Energy bounds for the spin-3/2 Heisenberg chain with correlated random bonds

An infinite chain has spins Sₙ of length 3/2 (ħ = 1). A bond of type A adds −2 Sₙ·Sₙ₊₁ to H, and one of type B adds Sₙ·Sₙ₊₁. The letters form a Markov chain: A follows A with probability 1/2, and follows B with probability 1/4. Bound the ground-state energy per site, e.

Bounds are rounded outwards (lower ones down, upper ones up). Gaps and percentages come from the printed numbers.

A and B have frequencies 1/3 and 2/3. Share each term equally among the windows of three spins that hold it. H is the sum of the windows' operators, so e is at least the mean of their lowest levels.

bonds | frequency | operator | lowest level
AA | 1/6 | −S₁·S₂ − S₂·S₃ | −4.5
AB | 1/6 | −S₁·S₂ + 0.5 S₂·S₃ | −3.80313
BA | 1/6 | 0.5 S₁·S₂ − S₂·S₃ | −3.80313
BB | 1/2 | 0.5 S₁·S₂ + 0.5 S₂·S₃ | −3

So e ≥ −3.5178.

On four spins equal shares give −3.5093. Shares may depend on the word, if they still add up along the chain. These optimized and rounded ones do better:

bonds | frequency | operator | lowest level
AAA | 1/12 | −0.25 S₁·S₂ − 1.5 S₂·S₃ − 0.25 S₃·S₄ | −4.5
AAB | 1/12 | −0.25 S₁·S₂ − 0.75 S₂·S₃ | −2.25
ABA | 1/24 | −S₁·S₂ + S₂·S₃ − S₃·S₄ | −7.6063
ABB | 1/8 | −S₁·S₂ + 0.75 S₂·S₃ + 0.25 S₃·S₄ | −5.1257
BAA | 1/12 | −0.75 S₂·S₃ − 0.25 S₃·S₄ | −2.25
BAB | 1/12 | 0 | 0
BBA | 1/8 | 0.25 S₁·S₂ + 0.75 S₂·S₃ − S₃·S₄ | −5.1257
BBB | 3/8 | 0.25 S₁·S₂ + 0.5 S₂·S₃ + 0.25 S₃·S₄ | −3

So e ≥ −3.4734.

From above, cut the chain into blocks in symmetrized ground states, so that cut bonds average to zero. For example, open blocks have ground energies −4.500 for A, −3.750 for B, −13.500 for AAA, −11.980 for AAB, −12.059 for ABA, −10.222 for ABB, −10.862 for BAB and −9.181 for BBB. Cuts chosen from left to right, each after seeing the bonds of the longest allowed block and the next bond, give e ≤ −1.99999 for blocks of up to 2 spins, −2.664 for 4 and −2.905 for 6.

In the optimized lower bounds below, each window may pass to the next any operator on their common spins, which can beat the shares printed above. A gap is the distance to −2.905, as a fraction of |e| ≈ 2.905.

spins | words | equal shares | gap | optimized | gap | time
3 | 4 | −3.5178 | 21% | −3.5178 | 21% | 0.3 s
4 | 8 | −3.5093 | 21% | −3.465 | 19% | 2 s
5 | 16 | −3.444 | 19% | −3.408 | 17% | 11 s

Hence −3.408 ≤ e ≤ −2.905. The lower bound comes from the optimized windows of five spins in this table, by a separate certificate that is not printed. As an uncertified estimate, a matrix-product state on a typical sample of 1500 bonds has −3.350 per site, which suggests that roughly 88% of this gap is the upper bound's.